Weighted cluster bounds for the infinite-U Hubbard model on a chain with pentagons and five sites per cell at n = 7/10

Spin-½ electrons move on an infinite one-dimensional lattice with sites A, B, C, D and E in each cell, and the operators c are projected so that no site is doubly occupied. Each cell's bonds, with the far end's cell offset in brackets, are of four types:
  α: A–B
  β: B–D, B–E
  γ: C–E, C–D(1)
  δ: D–D(1), E–E(1)
Coordination numbers are 1 for A, 3 for B, 2 for C, and 4 for D and E.

  H = −Σ_bonds t T_ij,

with T_ij = Σ_σ (c†_iσ c_jσ + h.c.) and n_i = n_i↑ + n_i↓. Here t = 1. There are n = 7/10 electrons per site, or 7/2 per cell, and e is the ground-state energy per site. How well do clusters of 2 to 10 sites bound e from below?

Bounds are rounded outwards (lower ones down, upper ones up), and levels are rounded down unless marked “about”. Unless stated otherwise, gaps and percentages come from the printed numbers.

Single bonds. Sharing each site's terms equally among its bonds writes H − μ Σ n_i, with μ = 2.8, as a sum of two-site operators h.
  α, 1 per cell (1 = A, 2 = B): h = −T_12 − 2.8 n_1 − (14/15) n_2. With N = 0 to 2 electrons the lowest levels are 0, −28/15 − (1/15)√421 ≥ −3.2346 and −56/15.
  β, 2 per cell (1 = B, 2 = D): h = −T_12 − (14/15) n_1 − 0.7 n_2. The levels are 0, −1.8235 and −49/30.
  γ, 2 per cell (1 = C, 2 = E): h = −T_12 − 1.4 n_1 − 0.7 n_2. The levels are 0, −1.05 − 0.05√449 ≥ −2.1095 and −2.1.
  δ, 2 per cell (1 = D, 2 = D): h = −T_12 − 0.7(n_1 + n_2). The levels are 0, −1.7 and −1.4.
A cell has ⟨Σ n_i⟩ = 3.5, so e ≥ [−3.7334 + 2 × (−1.8235) + 2 × (−2.1095) + 2 × (−1.7) + 2.8 × 3.5]/5 ≥ −1.0399.

Upper bounds come from trial states. Uncorrelated sites, filled at random, have energy 0. A Fermi sea with one fixed spin direction on each site (a net spin of 0.35 per site) gives e ≤ −0.6205. Matrix-product states of bond dimension 16, 40 and 100 give e ≤ −0.6187, −0.6208 and −0.6224. A gap is the distance from a lower bound to −0.6224, relative to the energy 0.6224 gained over the uncorrelated sites.

Anderson's clusters. Averaging a ground state over the lattice's symmetries keeps its energy and gives equivalent terms equal means. The equivalent sites are D ~ E. So if a cluster operator h has the same total coefficient, for each type of term, as one cell of H − μ Σ n_i, then 5e − 3.5μ = ⟨h⟩, which is at least the lowest level λ of h over all sectors of particle number and Sᶻ. Each bound has its own best μ, and a cluster's means refer to a mixture of the lowest states of h with the right density. Several clusters (I, II, …) may share h, and then their λ add. In equal sharing, each of them counts once for every symmetric copy that it has per cell. The table gives the lower bound on e when each total is shared equally, and when the shares are optimized. Sites are named by position, so B1 is site B of cell 1.
row | sites | shape | bonds | largest sector | equal weights | optimized | gap | seconds
(a) | A0 B0 D0; C0 D0 D1 | path; path | 1α 1β; 1γ 1δ | 6 | −0.9702 | −0.9538 | 53% | <0.1
(b) | A0 B0 C0 E0; B0 D0 E0 D1 | path; path | 1α 1β 1γ; 2β 1δ | 12 | −0.9273 | −0.8894 | 43% | 0.1
(c) | A0 B0 C0 E0; C0 D0 E0 D1 | path; path | 1α 1β 1γ; 2γ 1δ | 12 | −0.9499 | −0.9129 | 47% | 0.1
(d) | A0 B0 C0 D0 D1 | path | 1α 1β 1γ 1δ | 30 | −0.8057 | −0.8054 | 29% | <0.1
(e) | C0 A1 B1 D1 D2 | tree | 1α 1β 1γ 1δ | 30 | −0.8002 | −0.7793 | 25% | <0.1
(f) | A0 B0 C0 D0 E0 D1 | 5-ring, one dangling site | 1α 2β 2γ 1δ | 90 | −0.8116 | −0.7936 | 28% | 0.2
(g) | C0 E0 A1 B1 C1 D1 E1 | 5-ring, two dangling sites | 1α 2β 3γ 1δ | 210 | −0.7953 | −0.7593 | 22% | 0.4
(h) | C0 D0 A1 B1 D1 E1 D2 | tree | 1α 2β 1γ 2δ | 210 | −0.8032 | −0.7176 | 15% | 0.3
(i) | C0 E0 A1 B1 C1 D1 E1 D2 | two 5-rings, one dangling site | 1α 2β 4γ 2δ | 560 | −0.7221 | −0.7179 | 15% | 0.4
(j) | C0 D0 A1 B1 C1 D1 E1 D2 | 5-ring, three dangling sites | 1α 2β 3γ 2δ | 560 | −0.7354 | −0.7026 | 13% | 0.7
(k) | A0 B0 C0 D0 E0 A1 B1 D1 E1 | two 5-rings, two dangling sites | 2α 4β 2γ 2δ | 1680 | −0.7339 | −0.7250 | 16% | 1
(l) | C0 D0 E0 A1 B1 C1 D1 E1 D2 | two 5-rings, two dangling sites | 1α 2β 4γ 3δ | 1680 | −0.7127 | −0.6885 | 11% | 3
(m) | B0 C0 D0 E0 A1 B1 C1 D1 E1 D2 | three 5-rings, one dangling site | 1α 4β 4γ 3δ | 4200 | −0.7032 | −0.6798 | 9.2% | 21
(n) | C0 D0 E0 A1 B1 C1 D1 E1 D2 E2 | two 5-rings, three dangling sites | 1α 2β 4γ 4δ | 4200 | −0.7046 | −0.6734 | 8.2% | 6
With equal weights (f), (h) and (k) each lose to some smaller cluster. Optimized, (j) with 8 sites beats every equal-weight row. At equal size, optimized (h) beats (g), (j) beats (i) and (n) beats (m) despite having fewer bonds.

Number the sites as listed, from 1. Row (a) has bonds α 12, β 23 in I and γ 13, δ 23 in II. Its optimized weights, at μ = 2.42, round to
  h on I = −T_12 − 2 T_23 − 2.42 n_1 − 2.42 n_2 − 1.99 n_3.
  h on II = −2 T_13 − 2 T_23 − 2.42 n_1 − 0.86 n_2 − 1.99 n_3.
With 0, 1, 2, … electrons the lowest levels are about 0.00, −4.50, −6.832, −6.830 on I; 0.00, −4.74, −6.407, −5.27 on II. The proved minima give e ≥ [−6.8316 − 6.4073 + 2.42 × 3.5]/5 ≥ −0.9538.

Row (d) has bonds α 12, β 24, γ 35, δ 45. Its optimized weights, at μ = 1.48, round to
  h = −T_12 − 2 T_24 − 2 T_35 − 2 T_45 − 1.48 n_1 − 1.48 n_2 − 1.48 n_3 − 1.37 n_4 − 1.59 n_5.
The levels are about 0.00, −4.76, −7.75, −9.207, −9.207, −7.40. The proved minimum gives e ≥ [−9.2070 + 1.48 × 3.5]/5 = −0.8054.

Row (e) has bonds α 23, β 34, γ 14, δ 45. Its optimized weights, at μ = 1.16, round to
  h = −T_23 − 2 T_34 − 2 T_14 − 2 T_45 − 1.16 n_2 − 1.16 n_3 − 1.16 n_1 − 1.99 n_4 − 0.33 n_5.
The levels are about 0.00, −5.00, −7.04, −7.958, −7.954, −5.80. The proved minimum gives e ≥ [−7.9584 + 1.16 × 3.5]/5 ≥ −0.7797. A separate certificate, not shown, has less rounded coefficients, and its own minimum over all particle numbers gives −0.7793.

Row (l) has bonds α 45, β 57 58, γ 13 17 68 69, δ 27 38 79. In its certificate, at μ = 1.06, h is the sum over rows of the coefficient times the average of the operators.
operators | equal share | mean at equal shares (uncertified) | optimized coefficient, rounded
T_ij on β bonds, total −2:
  T_57 | 1/2 | 0.54 | −1.27
  T_58 | 1/2 | 0.58 | −0.73
T_ij on γ bonds, total −2:
  T_13 | 1/4 | 0.68 | −0.19
  T_17 | 1/4 | 0.41 | −0.93
  T_68 | 1/4 | 0.40 | −0.56
  T_69 | 1/4 | 0.68 | −0.32
T_ij on δ bonds, total −2:
  T_27 | 1/3 | 0.50 | −0.72
  T_38 | 1/3 | 0.55 | −0.42
  T_79 | 1/3 | 0.53 | −0.86
n_i on C, total −1.06:
  n_1 | 1/2 | 0.68 | −0.55
  n_6 | 1/2 | 0.68 | −0.51
n_i on D and E, total −2.12:
  n_2 | 1/5 | 0.82 | −0.17
  n_3 | 1/5 | 0.56 | −0.17
  n_7 | 1/5 | 0.54 | −1.01
  n_8 | 1/5 | 0.57 | −0.44
  n_9 | 1/5 | 0.56 | −0.33
The terms that leave no choice add −T_45 − 1.06 n_4 − 1.06 n_5.
The levels are about 0.00, −3.07, −4.86, −5.97, −6.60, −7.01, −7.152, −7.150, −6.63, −5.30. The proved minimum gives e ≥ [−7.1523 + 1.06 × 3.5]/5 ≥ −0.6885. Equal weights let ⟨n_2⟩ exceed ⟨n_7⟩ by 0.28, and the optimum brings both to about 0.59.

Reweighting (l) gains 0.0242, or 27% of its gap at equal weights. By the unrounded bounds of separate runs, reweighting only T_ij gives 44% of that gain and only n_i gives 41%.

The gap 0.0661 of (l) splits among the terms of H by the difference of their uncertified means:
term | coefficient per site | mean in the bound | in the best trial state | part of the gap
T_ij on α bonds | −0.2 | 0.3685 | 0.4212 | −0.011
T_ij on β bonds | −0.4 | 0.5213 | 0.5108 | 0.004
T_ij on γ bonds | −0.4 | 0.4778 | 0.4486 | 0.012
T_ij on δ bonds | −0.4 | 0.5377 | 0.3862 | 0.061

Result: −0.6734 ≤ e ≤ −0.6224, a gap of 8.2%. The lower bound comes from row (n), by a separate certificate that is not shown.